First hole band in a continuum model of alternately twisted trilayer MoS₂ at 2.5°, with a 5 meV bias

Take a moiré period of 7.2 nm and a mass of 0.55 mₑ, rounded so that a wave p = (h, j), in reciprocal vectors 60° apart, costs 70|p|² = 70(h² + hj + j²) meV. Summing over g = (1, 0), (−1, 1), (0, −1), and with illustrative couplings, one valley's holes see −10 Σ cos(g·r + 108°) + 2.5 in layer 1, −20 Σ cos(g·r − 108°) in layer 2 and −10 Σ cos(g·r + 108°) − 2.5 in layer 3. Tunnelling out of layer 2 multiplies by −18 Σ exp(iq·r), over q = (−1/3, −1/3), (2/3, −1/3), (−1/3, 2/3). Bloch vector k has p = k + G + K in layers 1 and 3 and k + G − K in layer 2, with K = (1/3, 1/3). G is any reciprocal vector. With bands E₁(k) ≤ E₂(k) ≤ …, bound the first one's width W and the gap Δ = min E₂ − max E₁, and test whether the band is topological.

Bounds not marked as approximate are rounded outwards (lower ones down, upper ones up), scaled squared distances up and margins down. Percentages and bounds on W and Δ come from the printed numbers.

The potential is at least −58.7 and the tunnelling at most 76.4 in norm, so H ≥ 70|p|² − 135.1. Using that on the waves beyond a cutoff, in the Schur complement, gives a lower matrix to set against Ritz's. At Γ and ±K, combine each wave with its turns by 120°, which takes (1, 0) to (−1, 1), and by 240°, weighted by 1, ωᵐ and ω²ᵐ, with ω = exp(2πi/3). H conserves this rotation index m, and the waves with |p|² ≤ 1/3 give these small matrices:

k | m | layer: diagonal entry | size of coupling | lowest level ≤ | with more waves
Γ | 0 | 1: 70/3 + 2.5 − 10 cos 108° ≈ 28.92; 2: 70/3 − 20 cos 108° ≈ 29.51; 3: 70/3 − 2.5 − 10 cos 108° ≈ 23.92 | 36, 36 | −23.0 | [−27.1, −27.0]
Γ | 1 | 1: 70/3 + 2.5 − 10 cos 228° ≈ 32.52; 2: 70/3 − 20 cos 228° ≈ 36.72; 3: 70/3 − 2.5 − 10 cos 228° ≈ 27.52 | 18, 18 | 7.6 | [−5.9, −5.8]
Γ | 2 | 1: 70/3 + 2.5 − 10 cos 348° ≈ 16.05; 2: 70/3 − 20 cos 348° ≈ 3.77; 3: 70/3 − 2.5 − 10 cos 348° ≈ 11.05 | 18, 18 | −17.3 | [−19.9, −19.8]
K | 0 | 1: 70/3 + 2.5 − 10 cos 108° ≈ 28.92; 2: 0; 3: 70/3 − 2.5 − 10 cos 108° ≈ 23.92 | 18√3, 18√3 | −32.8 | [−37.8, −37.7]
K | 1 | 1: 70/3 + 2.5 − 10 cos 348° ≈ 16.05; 3: 70/3 − 2.5 − 10 cos 348° ≈ 11.05 | 0 | 11.1 | [−3.4, −3.3]
K | 2 | 1: 70/3 + 2.5 − 10 cos 228° ≈ 32.52; 3: 70/3 − 2.5 − 10 cos 228° ≈ 27.52 | 0 | 27.6 | [3.0, 3.1]
−K | 0 | 1: 2.5; 2: 70/3 − 20 cos 108° ≈ 29.51; 3: −2.5 | 18√3, 18√3 | −31.8 | [−36.0, −35.9]
−K | 1 | 2: 70/3 − 20 cos 348° ≈ 3.77 | – | 3.8 | [−13.7, −13.6]
−K | 2 | 2: 70/3 − 20 cos 228° ≈ 36.72 | – | 36.8 | [6.1, 6.2]

In the whole zone |k| ≤ 1/√3, and one lower matrix serves for all levels below −2 if the omitted waves lie higher:

waves | omitted waves at least | upper − lower for E₁ and E₂ at the corners
36 | 70(√(13/3) − 1/√3)² − 135.1 ≈ 23 | up to about 5.6
63 | 70(√(19/3) − 1/√3)² − 135.1 ≈ 128 | up to about 0.024
108 | 70(√(31/3) − 1/√3)² − 135.1 ≈ 352 | up to about 4.2×10⁻⁵

The rotations and a mirror with complex conjugation leave 1/6 of the zone, a triangle with corners Γ = (0, 0), K′ = (2/3, −1/3) and K = (1/3, 1/3) (K′ is equivalent to −K). Cut it into cells, and let μ ≤ E₁ be the lower matrix's least eigenvalue. For any point c, μ − 70|k − c|² is concave in k, so its least value at the corners bounds the whole cell. With rounded entries, four triangles give E₁ ≥ −40.5:

corners | μ there | c | 70 × squared distance to c | least difference
Γ, (1/3, −1/6), (1/6, 1/6) | −27.1, −33.5, −34.4 | (0.24, 0.03) | 4.6, 2.1, 1.0 | −35.6
(1/6, 1/6), (1/3, −1/6), K | −34.4, −33.5, −37.8 | (0.33, 0.14) | 1.7, 6.6, 2.7 | −40.5
(1/3, −1/6), (1/2, 0), K | −33.5, −36.1, −37.8 | (0.33, 0.14) | 6.6, 1.8, 2.7 | −40.5
(1/3, −1/6), K′, (1/2, 0) | −33.5, −36.0, −36.1 | (0.57, −0.16) | 4.1, 1.6, 1.4 | −37.6

From above, freeze each cell's lowest state at its centre. Its energy is convex in k, so the corners prove E₁ ≤ −24.7:

corners | frozen state's energy there
Γ, (1/6, −1/12), (1/6, 1/6) | −24.7, −28.2, −32.2
(1/6, −1/12), (1/3, −1/6), (1/6, 1/6) | −29.0, −31.7, −31.0
(1/6, 1/6), (1/3, −1/6), K | −33.8, −27.3, −35.2
(1/3, −1/6), K′, K | −31.2, −30.9, −28.8

E₂ is bounded from below like E₁, after adding to the lower matrix a large multiple of the projector on the centre's lowest state, which has rank one. Conversely, E₁ ≤ −37.701 at K, E₁ ≥ −27.054 at Γ and E₂ ≤ −19.804 at Γ, so Δ ≤ 7.250 and W ≥ 10.647. The slack is the distance to that, as a share of it. Now bisect the worst cell repeatedly, each half keeping its parent's bound if that is better. Here the corner values and distances aren't rounded.

triangles, at most | min E₁ ≥ | max E₁ ≤ | min E₂ ≥ | W ≤ | slack | time
4 | −40.2 | −24.7 | −21.3 | 15.5 | 46% | 0.3 s
16 | −37.720 | −27.052 | −19.806 | 10.668 | 0.20% | 1.2 s

So 10.647 ≤ W ≤ 10.668 and 7.246 ≤ Δ ≤ 7.250 meV. The band is isolated, with Δ/W ≥ 0.67, and has m = 0, 0 and 0 at Γ, K and −K. Up to sign, their sum is the Chern number modulo 3, so that is a multiple of 3, perhaps zero.

As the tunnelling varies from its 18 meV, these are the lowest state's m and the least margin by which it lies below the next:

tunnelling | Γ | K | −K
2 | 2, by 11 | 0, by 19 | 0, by 2.9
5 | 2, by 13 | 0, by 21 | 0, by 4.3
12 | 2, by 3.0 | 0, by 27 | 0, by 13
30 | 0, by 25 | 0, by 46 | 0, by 38

So bands 1 and 2 touch at Γ between 12 and 30.